Consistent marginals for the spin-½ XXZ bond-alternating chain with a field along z

Each cell n ∈ ℤ has spins aₙ and bₙ of length ½ (ħ = 1), and

H = Σₙ [aˣₙbˣₙ + aʸₙbʸₙ + 0.25 (aᶻₙbᶻₙ + bˣₙaˣₙ₊₁ + bʸₙaʸₙ₊₁) + 0.0625 bᶻₙaᶻₙ₊₁ − 0.75 (aᶻₙ + bᶻₙ)].

Bound the ground-state energy per cell, e, by requiring a cluster's density matrix to look translation invariant.

Gaps and percentages come from the printed, rounded numbers.

On the consecutive sites a₁, b₁, a₂, b₂ (written a₁…b₂), sharing each term equally among its copies gives

K = (1/2) (aˣ₁bˣ₁ + aʸ₁bʸ₁ + aˣ₂bˣ₂ + aʸ₂bʸ₂) + (1/8) (aᶻ₁bᶻ₁ + aᶻ₂bᶻ₂) + (1/4) (bˣ₁aˣ₂ + bʸ₁aʸ₂) + (1/16) bᶻ₁aᶻ₂ − (3/8) (aᶻ₁ + aᶻ₂ + bᶻ₁ + bᶻ₂),

whose translates add up to H. The lowest sectors of K begin at −0.576 for total Sᶻ = 0 (6 states), −(28 + √281)/64 ≈ −0.69942 for 1 (4) and −43/64 ≈ −0.672 for 2 (1). So e ≥ −0.6995 (bounds are verified and rounded outwards). Averaged over translations, the true state has the same reduced density matrix (marginal) on a₁b₁ and a₂b₂, and minimizing ⟨K⟩ under that condition raises the bound to −0.68751. To see what matters, each row below requires one more operator to have the same mean on all its copies in the cluster. Each was picked for its gain and simplicity, from up to 13 tried at that step.

operator | copies' means in the previous optimal density matrix | e ≥ | part of the full gain so far
aᶻₙ | 0.32, 0.18 | −0.6971 | 20%
aˣₙbˣₙ + aʸₙbʸₙ | −0.30, −0.18 | −0.68751 | 100%

The multipliers of these conditions add terms that cancel between translates. Rounded, they give the certificate

K′ = 0.34 (aˣ₁bˣ₁ + aʸ₁bʸ₁) + 0.66 (aˣ₂bˣ₂ + aʸ₂bʸ₂) + 0.125 aᶻ₁bᶻ₁ + 0.125 aᶻ₂bᶻ₂ + 0.25 (bˣ₁aˣ₂ + bʸ₁aʸ₂) + 0.0625 bᶻ₁aᶻ₂ − 0.22 aᶻ₁ − 0.53 aᶻ₂ − 0.375 bᶻ₁ − 0.375 bᶻ₂.

On ↑↑↑↓, ↑↑↓↑, ↑↓↑↑, ↓↑↑↑ the matrix is [[−23/64, 0.33, 0, 0], [0.33, −377/1600, 0.125, 0], [0, 0.125, −25/64, 0.17], [0, 0, 0.17, −823/1600]]. The lowest sectors of K′ begin at −0.600 for total Sᶻ = 0, −0.6876 for 1 and −43/64 ≈ −0.672 for 2. So e ≥ −0.6876. The last row's −0.68751 uses the multipliers before rounding, in a separate certificate.

On a₁…a₃, equal shares give −0.7267, and equal marginals on a₁b₁a₂ and a₂b₂a₃ give −0.6844.

operator | copies' means in the previous optimal density matrix | e ≥ | part of the full gain so far
aᶻₙ | 0.31, 0.10, 0.49 | −0.6844 | 100%

Rounded, the multipliers of these conditions give

K″ = 0.5 (aˣ₁bˣ₁ + aʸ₁bʸ₁) + 0.5 (aˣ₂bˣ₂ + aʸ₂bʸ₂) + 0.125 aᶻ₁bᶻ₁ + 0.125 aᶻ₂bᶻ₂ + 0.125 (bˣ₁aˣ₂ + bʸ₁aʸ₂) + 0.125 (bˣ₂aˣ₃ + bʸ₂aʸ₃) + 0.03125 bᶻ₁aᶻ₂ + 0.03125 bᶻ₂aᶻ₃ − 0.3 aᶻ₁ − 0.4 aᶻ₂ − 0.05 aᶻ₃ − 0.375 bᶻ₁ − 0.375 bᶻ₂.

On ↑↑↑↑↓, ↑↑↑↓↑, ↑↑↓↑↑, ↑↓↑↑↑, ↓↑↑↑↑ the matrix is [[−0.6375, 0.0625, 0, 0, 0], [0.0625, −0.375, 0.25, 0, 0], [0, 0.25, −0.35, 0.0625, 0], [0, 0, 0.0625, −0.375, 0.25], [0, 0, 0, 0.25, −139/320]]. The lowest sectors of K″ begin at −0.666 for total Sᶻ = ½, −0.68561 for 3/2 and −43/64 ≈ −0.672 for 5/2. So e ≥ −0.6857. The last row's −0.6844 uses the multipliers before rounding, in a separate certificate.

Matrix-product states of bond dimension χ give e ≤ −0.6766 (χ = 2), −0.6769 (χ = 4) and −0.6770 (χ = 8 to 32). The best product state found has −0.67250, so the correlation energy is about 0.00450. The table's three lower bounds impose no condition, equal means for the terms of H, and equal marginals. The gap from the third to −0.6770 is given relative to the correlation energy.

best cluster tried of each length | states | no condition | terms of H | marginals | gap | time
a₁b₁a₂ | 8 | −0.791 | −0.693 | −0.693 | 356% | 0.02 s
a₁…b₂ | 16 | −0.6995 | −0.68751 | −0.68751 | 234% | 0.03 s
a₁…a₃ | 32 | −0.7267 | −0.6844 | −0.6844 | 164% | 0.03 s
a₁…b₃ | 64 | −0.691 | −0.6823 | −0.6823 | 118% | 0.08 s
a₁…a₄ | 128 | −0.70701 | −0.6809 | −0.6809 | 87% | 0.1 s
a₁…b₄ | 256 | −0.6852 | −0.6797 | −0.6797 | 60% | 0.3 s
a₁…a₅ | 512 | −0.702 | −0.6789 | −0.6789 | 42% | 3 s

Hence −0.6789 ≤ e ≤ −0.6770. The lower bound comes from the marginals on a₁…a₅, by a separate certificate that is not printed. On a₁…a₅, operators outside H add nothing to the digits of −0.6789.

uncertified mean | optimum on 4 spins | on 9 | trial state
aˣₙbˣₙ + aʸₙbʸₙ | −0.250 | −0.112 | −0.123
aᶻₙbᶻₙ | 0.000 | 0.138 | 0.126
bˣₙaˣₙ₊₁ + bʸₙaʸₙ₊₁ | −0.250 | −0.112 | −0.116
bᶻₙaᶻₙ₊₁ | 0.000 | 0.138 | 0.128
aᶻₙ | 0.250 | 0.389 | 0.376
bᶻₙ | 0.250 | 0.388 | 0.376

The optimum has entropy under 0.01 bits on a₁…b₂ but 1.00 on a₁b₁, a drop that no translation-invariant state can have. On a₁…a₅ the drop is 0.75 bits.

With coefficient g on O = aᶻₙ + bᶻₙ, equal marginals within a₁…b₄ and freshly optimized trial states with χ ≤ 16 give:

g | e ≥ | e ≤ | product state | gap | ⟨O⟩ at the optimum | in the trial state
−0.375 | −0.569164 | −0.569076 | −0.402500 | 0.053% | 0.000 | 0.000
−0.75 | −0.6797 | −0.6770 | −0.67250 | 60% | 0.750 | 0.754
−1.125 | −1.046876 | −1.046874 | −1.046875 | too little correlation energy | 1.000 | 1.000
−1.5 | −1.421876 | −1.421874 | −1.421875 | too little correlation energy | 1.000 | 1.000
−2.25 | −2.171876 | −2.171874 | −2.171875 | too little correlation energy | 1.000 | 1.000